N–H stretches of cyanamide with 2 quanta

In cyanamide (SMILES N#CN), take 2 N–H bonds that share their N atom, and no other motion. With Δrᵢ a bond's extension and Morse parameters a = 2.14 Å⁻¹, let xᵢ = aᵢΔrᵢ ∈ ℝ, pᵢ = −i∂/∂xᵢ and yᵢ = 1 − exp(−xᵢ). Masses, angles and B3LYP/def2-SVP force constants, rounded, give in cm⁻¹

H = 82.1(p₁² + p₂²) − 4.42p₁p₂ + 39700(y₁² + y₂²).

With eigenvalues E₀ ≤ E₁ ≤ … counted by multiplicity, enclose the cluster E₃ to E₅, in which the bonds share 2 quanta. All claims are about this model, not about experiment.

Bounds, including derived ones and the highest Ritz value, are rounded outwards (lower ones down, upper ones up), and the fraction paid for each cross term is rounded up. Percentages come from the printed numbers.

Uncoupled, the Morse levels are 3610.745(v + ½) − 82.1(v + ½)². In products of those states the cluster's diagonal energies are 10298.6 for |20⟩, |02⟩; 10462.8 for |11⟩. Moving one quantum gives elements such as ⟨20|H|11⟩ = −61.7; for harmonic bonds 1 and 2 with a single quantum it would be −2.21·21.99 = −48.6, where 21.99 is √(39700/82.1). The eigenvalues of this block are the usual local-mode estimate, and are not bounds.

To count levels, pay for each cross term out of its two squares (2|ab| ≤ a² + b²). That leaves 0.973 of the pᵢ² terms and 1 of the yᵢ² terms, so H is at least a sum of Morse oscillators with levels 3561.666(v + ½) − 79.8833(v + ½)². It gives E₃ ≥ 10165.7, which is 92.5 too low. But it has just 6 states with at most 2 quanta, and the lowest of the others, |03⟩, proves E₆ ≥ 13248.1.

That is 2748 above the highest Ritz value in those 6 products, 10500.44, so Temple's inequality, with that Ritz vector's variance, gives E₅ ≥ 10497.56. For the other levels it would divide by spacings inside the cluster. Lehmann's method needs only the outer gap: if (H − λ)(H − 13248.1) is negative on a j-dimensional space, then E_(6−j) > λ. The table gives the distance between Lehmann's and Ritz's bounds before rounding, for three levels and for the widest in the cluster, which is also given relative to the cluster's spread of 241.

quanta in the basis | functions | E₀ | E₃ | E₅ | widest | widest/spread | time
≤ 2 | 6 | 0.021 | 2.2 | 2.9 | 2.9 | 1.2% | 20 ms
≤ 4 | 15 | 0.00017 | 0.43 | 0.23 | 0.43 | 0.18% | 20 ms
≤ 6 | 28 | 3.0×10⁻⁶ | 0.0077 | 0.0038 | 0.0077 | 0.0032% | 20 ms
≤ 8 | 45 | 1.6×10⁻⁷ | 0.00021 | 0.00012 | 0.00021 | 8.7×10⁻⁵% | 30 ms

The best enclosures are 3569.37787 ≤ E₀ ≤ 3569.37788 and the following. The last column is the Ritz state's weight on products with all quanta in one bond, uncertified.

level | enclosure | block's eigenvalue | which is | weight
E₃ | [10258.2136, 10258.2139] | 10259.136 | too high | 0.84
E₄ | [10299.6465, 10299.6467] | 10300.637 | too high | 1.00
E₅ | [10499.1922, 10499.1924] | 10500.183 | too high | 0.16

The same calculation encloses the lower clusters. The lowest 2 levels of a cluster span [90.611, 90.612] with 1 quantum and [41.432, 41.434] with 2. So for these N–H bonds the span provably shrinks from 1 to 2 quanta.

Gaps and ratios use the printed bounds unless stated. Intermediate decimals and uncertified values are each rounded from full precision.